Is there a gap in a qubit chain with the moves 001 ↔ 110 ↔ 111 and 010 ↔ 011?

Each site of an infinite chain has the states |0⟩, |1⟩, and H = Σhᵢ, where hᵢ acts on 3 consecutive sites as P₁ + P₂ + 2P₃, with orthogonal projectors on
P₁: |001⟩ − |110⟩ − |111⟩
P₂: 3|010⟩ − 2|011⟩
P₃: the span of |100⟩, |101⟩
Bound Δ, the infimum of the positive spectrum over all finite defects and domain walls between zero-energy states.

All bounds are rounded outwards (lower ones down, upper ones up). The percentage width comes from the printed bounds, as does the percentage after “at least”, which is rounded down.

Up to period 3, the repeating pattern on which no term acts is 0.

Upper bounds. H maps a finite defect in such patterns only to other shapes and positions of it, and any positive level among these is at least Δ (z is the Bloch phase per step, tried at ±1). A search of hundreds of defects for low levels gave this example:
- …000 1001001 000… reaches more than 1000 shapes. Keeping 3, 10, 40, 200, 1000 of them, always adding the narrowest neighbour (widths up to 7, 7, 7, 9, 11), and minimizing ⟨H²⟩/⟨H⟩, which ignores zero modes, gives Δ ≤ 5.95, 2.158, 2.137, 2.1336, 2.1336, the last at z = 1.

On 4 sites, h₁+h₂ splits the strings on which it acts into connected classes:
0001 0100 0101 0110 0111: [[13,0,0,−13,−13], [0,105,0,−18,0], [0,0,105,0,−18], [−13,−18,0,25,13], [−13,0,−18,13,25]]/39, characteristic polynomial (13x² − 39x + 8)(39x³ − 156x² + 133x − 8), eigenvalues 0.0650, (39 − √1105)/26, 1.12, (39 + √1105)/26, …
0010 0011 1001 1100 1101 1110 1111: [[40,−18,0,−13,0,−13,0], [−18,25,0,0,−13,0,−13], [0,0,91,0,0,−13,−13], [−13,0,0,91,0,13,0], [0,−13,0,0,91,0,13], [−13,0,−13,13,0,26,13], [0,−13,−13,0,13,13,26]]/39, characteristic polynomial 351x⁷ − 3510x⁶ + 13845x⁵ − 27222x⁴ + 27767x³ − 13904x² + 2900x − 200, eigenvalues 0.140, 0.236, 0.872, 1.28, …
1000: 2
1010 1011: [[35,−6], [−6,30]]/13, eigenvalues 2, 3

On 5 sites, h₁+h₂+h₃ has these classes:
the 15 strings connected to 00001: eigenvalues 0.109, 0.249, 0.792, 0.887, …
the 10 strings connected to 00010: eigenvalues 0.186, 0.439, 1.10, 1.31, …
10000: 2
10001 10100 10101 10110 10111: [[91,0,0,−13,−13], [0,183,0,−18,0], [0,0,183,0,−18], [−13,−18,0,103,13], [−13,0,−18,13,103]]/39, characteristic polynomial (13x² − 91x + 138)(39x³ − 390x² + 1225x − 1210), eigenvalues 2.07, (91 − √1105)/26, 3.12, (91 + √1105)/26, …

A short certificate, checked exactly, is M = 0.65{h₁,h₂} + 0.4{h₂,h₃} − 0.05{h₃,h₄} + 0.8{h₁,h₃} + 0.2{h₂,h₄} + {h₁,h₄} + ΣᵢΣ_P aᵢ(P) g(P) Pᵢ ≥ 0, where h = Σg(P) P:
projector | g | a₁, a₂, a₃, a₄ | g − Σa
P₁ | 1 | −0.25, −0.15, 0.5, 0.1 | 0.8
P₂ | 1 | −0.55, 0, 0.3, 0.45 | 0.8
P₃ | 2 | 0.01, 0.7, 0.2, 0.29 | 0.8
The anticommutators have total weight 1 at each distance up to 3, as in H², and farther terms commute and have products ≥ 0. So the translates of M add up to at most H² − 0.8H, and Δ ≥ 0.8.

Lower bounds. Let εₘ be the least nonzero level of m consecutive terms with open ends. Terms more than 2 apart commute, so their products are ≥ 0, and ‖h‖ ≤ 2. Squaring the block and adding its translates, as Knabe did, then gives Δ ≥ (mεₘ − 2² × 2)/(m − 2), which no length below makes positive. More flexibly, a semidefinite program makes Σᵢⱼhᵢhⱼ/(m − |i − j|) − γΣhᵢ/m + Y⊗1 − 1⊗Y ≥ 0 on the block, where Y acts on the excited states of m − 1 terms, within each class of strings that they connect. Over all translates Y cancels and only distant products are missing, so H² ≥ γH and Δ ≥ γ.
m | largest matrix | εₘ ≥ | in the class of | unknowns in Y | γ | seconds
3 | 15 | 0.1093 | 00001 | 47 | 0.964 | 0.04
4 | 31 | 0.1125 | 000001 | 191 | 1.46 | 0.06
5 | 63 | 0.1151 | 0000001 | 783 | 1.93 | 0.4
6 | 127 | 0.1152 | 00000001 | 3151 | 2.1247 | 10
7 | 255 | 0.1153 | 000000001 | – | not run | 0.08

What mattered at m = 5. Each version of that inequality is limited by a worst block state (uncertified), whose products at distance 0, 1, … add up to about the best γ, in units of its energy. With Y = 0 it has 1, 1, 28, 29, 41% of its energy on successive terms, whereas Y forces equal shares.
version | % of its energy in the leading parts of h | products by distance | γ
Y = 0 | P₁: 63, P₂: 26, P₃: 11 | 1.113, −0.863, −0.537, 0.056, 0.022 | none
no products beyond distance 2 | P₁: 54, P₃: 42, P₂: 4 | 1.416, −0.678, 0.301 | 1.03
full | P₁: 51, P₃: 44, P₂: 5 | 1.436, −0.645, 0.340, 0.469, 0.331 | 1.93

So 2.1247 ≤ Δ ≤ 2.1336, a width of 0.42% of the upper bound. The level ε₇ ≤ 0.1154, with ≈0, ≈0, 2, 1, 26, 32, 39% of its energy on successive terms, lies at least 94% below Δ: the ends put it inside the bulk gap.